Free energy of the Ising antiferromagnet on a three-dimensional net with coordination 4 and 5

The infinite net has sites A, B and C in each cell (x,y,z). The bonds are A–B(1,0,0), A–C, A–C(0,1,0), A–C(0,0,−1), B–B(0,1,0), B–C, B–C(0,1,0) and their translates, where a bare letter means cell 0. Each site has a spin + or −, and δᵢⱼ is 1 for equal spins and 0 otherwise. The Boltzmann weight has a factor (4/5)^δᵢⱼ for each bond. Up to a shift of the energy's zero, that is H = −ΣJσᵢσⱼ with βJ = −0.112. Z sums these weights on a box of N sites with free boundaries. Bound p = lim (ln Z)/N, which is −βf per site.

Bounds are rounded outwards (lower ones down, upper ones up). Gaps and percentages come from the printed numbers.

The best product state found is uniform. By Gibbs–Bogoliubov, p is at least any state's entropy plus its mean log weight, here ln 2 + (7/6) ln(4/5), so p ≥ 0.4328.

Order the sites by z, then y, then x, then letter, and write the weight as a product of one factor W per site, which depends on that site and on a few earlier ones, its shield. Summing over the last site turns its W into a number R(shield), and so on backwards, so each site multiplies Z by between min R and max R. Moving a positive factor from some sites in one W to their translates in another leaves p unchanged, and can make R more even. Each site is numbered 0, and its shield 1, 2, … is the first k of its list, but always includes those before the semicolon, with which it interacts.
A: C(0,0,−1); B(0,−1,0), B(1,−1,0), A(0,−1,0), A(−1,0,0), C(0,1,−1), A(1,−1,0), C(1,0,−1), C(1,1,−1), C(−1,1,−1), C(0,2,−1), B(2,−1,0)
B: A(−1,0,0), B(0,−1,0); A, A(0,−1,0), C(0,1,−1), C(−1,1,−1), C(0,2,−1), B(−1,0,0), C(−1,2,−1), C(0,3,−1), C(−1,3,−1), B(1,−1,0)
C: B, A, B(0,−1,0), A(0,−1,0); C(0,−1,0), C(−1,0,0), C(1,−1,0), C(−1,−1,0), C(0,−2,0), B(1,−1,0), A(1,−1,0), C(1,−2,0)
Shield states are listed up to reversing all spins.

With nothing moved, only the sites that interact with site 0 matter.
A: W = (4/5)^δ₀₁, and R = 4/5 + 1 = 9/5 always.
B: W = (4/5)^(δ₀₁ + δ₀₂), so R(++) = 16/25 + 1 = 41/25, R(+−) = 2×4/5 = 8/5.
C: W = (4/5)^(δ₀₁ + δ₀₂ + δ₀₃ + δ₀₄), so R(++++) = 256/625 + 1 = 881/625, R(++−−) = R(+−+−) = R(+−−+) = 2×16/25 = 32/25, and otherwise R = 164/125.
Hence 9/5 × 8/5 × 32/25 ≤ e^(3p) ≤ 9/5 × 41/25 × 881/625, and 0.434 ≤ p ≤ 0.476.

At k = 2, move factors from 2,3 of C to 0,2 of A and 1,3 of C to 0,2 of B.
A: W = (4/5)^δ₀₁ · (37/36)^δ₀₂, so R(++) = 37/45 + 1 = 82/45, R(+−) = 4/5 + 37/36 = 329/180.
B: W = (4/5)^(δ₀₁ + δ₀₂) · (21/20)^δ₀₂, so R(++) = 84/125 + 1 = 209/125, R(+−) = 4/5 + 21/25 = 41/25.
C: W = (4/5)^(δ₀₁ + δ₀₂ + δ₀₃ + δ₀₄) · (36/37)^δ₂₃ · (20/21)^δ₁₃, so R(++++) = 1.306, R(+++−) = 0.4744 + 0.7413 ≈ 1.216, R(++−+) = 0.512 + 0.800 = 1.312, R(++−−) = 1.280, R(+−++) = 1.250, R(+−+−) = 1.219, R(+−−+) = 1.245, R(+−−−) = 1.277.
Hence, rounding outwards, 82/45 × 41/25 × 1.215 ≤ e^(3p) ≤ 329/180 × 209/125 × 1.312, and 0.429 ≤ p ≤ 0.463.

At k = 3, move factors from 1,2 of B to 0,3 of A; 2,3 of C to 0,2 of A; 1,3 of C to 0,2 of B and 3,4 of C to 0,3 of B.
A: W = (4/5)^δ₀₁ · (47/46)^δ₀₃ · (40/39)^δ₀₂, so R(+++) = 0.838 + 1 = 1.838, R(++−) = 0.8205 + 1.0217 ≈ 1.842, R(+−+) = 0.817 + 1.026 = 1.843, R(+−−) = 0.800 + 1.048 = 1.848.
B: W = (4/5)^(δ₀₁ + δ₀₂) · (46/47)^δ₁₂ · (40/39)^(δ₀₂ + δ₀₃), so R(+++) = 0.659 + 0.979 = 1.638, R(++−) = 0.642 + 1.004 = 1.646, R(+−+) = 2×0.8205 = 1.641, R(+−−) = 0.800 + 0.842 = 1.642.
C: W = (4/5)^(δ₀₁ + δ₀₂ + δ₀₃ + δ₀₄) · (39/40)^(δ₁₃ + δ₂₃ + δ₃₄), so R(++++) = 0.380 + 0.927 = 1.307, R(+++−) = R(+−++) = R(+−−−) = 0.4867 + 0.7605 ≈ 1.247, R(++−+) = 0.512 + 0.800 = 1.312, R(++−−) = R(+−+−) = R(+−−+) = 2×0.624 = 1.248.
Hence, rounding outwards, 1.838 × 1.637 × 1.247 ≤ e^(3p) ≤ 1.848 × 1.647 × 1.312, and 0.440 ≤ p ≤ 0.462.

At k = 4, move factors from 1,2 of B to 0,3 of A; 2,3 of C to 0,2 of A; 2,4 of C to 0,4 of A; 1,2 of C to 0,3 of B; 1,3 of C to 0,2 of B; 1,4 of C to 0,4 of B and 3,4 of C to 0,3 of B.
A: W = (4/5)^δ₀₁ · (65/64)^δ₀₃ · (42/41)^(δ₀₂ + δ₀₄), so R(++++) = 0.8526 + 1 = 1.8526, R(+++−) = R(+−++) = 0.8323 + 1.0244 = 1.8567, R(++−+) = 0.8395 + 1.0156 = 1.8551, R(++−−) = R(+−−+) = 0.8195 + 1.0404 = 1.8599, R(+−+−) = 0.8125 + 1.0494 = 1.8619, R(+−−−) = 0.8000 + 1.0658 = 1.8658.
B: W = (4/5)^(δ₀₁ + δ₀₂) · (64/65)^δ₁₂ · (42/41)^(δ₀₂ + 2δ₀₃ + δ₀₄), so R(++++) = 0.6939 + 0.9846 = 1.6785, R(+++−) = 1.6860, R(++−+) = 1.6945, R(++−−) = 0.64552 + 1.05843 ≈ 1.7040, R(+−++) = R(+−−+) = 1.6795, R(+−+−) = 1.6790, R(+−−−) = 1.6810.
C: W = (4/5)^(δ₀₁ + δ₀₂ + δ₀₃ + δ₀₄) · (41/42)^(δ₁₂ + δ₁₃ + δ₁₄ + δ₂₃ + δ₂₄ + δ₃₄), so R(++++) = 0.35446 + 0.86538 ≈ 1.2198, R(++−−) = R(+−+−) = R(+−−+) = 2×0.6099 = 1.2198, and otherwise R = 1.2205.
Hence, rounding outwards, 1.8526 × 1.6785 × 1.2197 ≤ e^(3p) ≤ 1.8658 × 1.7040 × 1.2205, and 0.4443 ≤ p ≤ 0.4520.

Next, arbitrary moved factors are optimized for each side separately, the lower one by a local search. The upper bound is then the Markov entropy decomposition, which replaces the entropy per site by that of a site given its shield. Gaps are relative to Δ = p − 0.4328, the gain over uniformly random states, which is 0.0141 at the midpoint of the best bounds.
k | shield states | p ≥ | p ≤ | gap/Δ | time
1 | 11 | 0.434 | 0.461 | 191% | 0.05 s
2 | 12 | 0.434 | 0.459 | 177% | 0.05 s
3 | 16 | 0.441 | 0.453 | 85% | 0.06 s
4 | 24 | 0.4453 | 0.4484 | 22% | 0.06 s
6 | 96 | 0.4463 | 0.4475 | 8.5% | 0.1 s
8 | 384 | 0.44679 | 0.44698 | 1.3% | 0.2 s
10 | 1,536 | 0.446853 | 0.446916 | 0.45% | 0.7 s
12 | 6,144 | 0.446870 | 0.446900 | 0.21% | 4 s

Adding A(0,−1,0) for A and A(0,−1,0) for B at k = 4 divides the gap by 3.9, while adding B(0,−1,0) for A at k = 2 removes 7.4% of it. The Bethe approximation, 0.44731, lies 2.9% of Δ above the best upper bound. At k = 8, the upper bound is 0.476 with nothing moved, no better with one-site factors, 0.44706 with pairs, no better with triples and 0.44698 with four-site factors, as with all factors.

The local distribution that attains the k = 12 upper bound has, uncertified, ⟨δᵢⱼ⟩ = 0.447, against 0.500 in the product state. With the weight (4/5)^(δᵢⱼ) changed to w^(δᵢⱼ), w = 80/101 gives p ≤ 0.436556 and w = 101/125 gives p ≤ 0.457297. As p is convex in ln w, with slope (7/3)⟨δᵢⱼ⟩, chords to p ≥ 0.446870 prove 0.4442 ≤ ⟨δᵢⱼ⟩ ≤ 0.4492, averaged over bonds. For the entropy s = p − (7/3)⟨δᵢⱼ⟩ ln(4/5) that means 0.6781 ≤ s ≤ 0.6808, out of ln 2 = 0.693.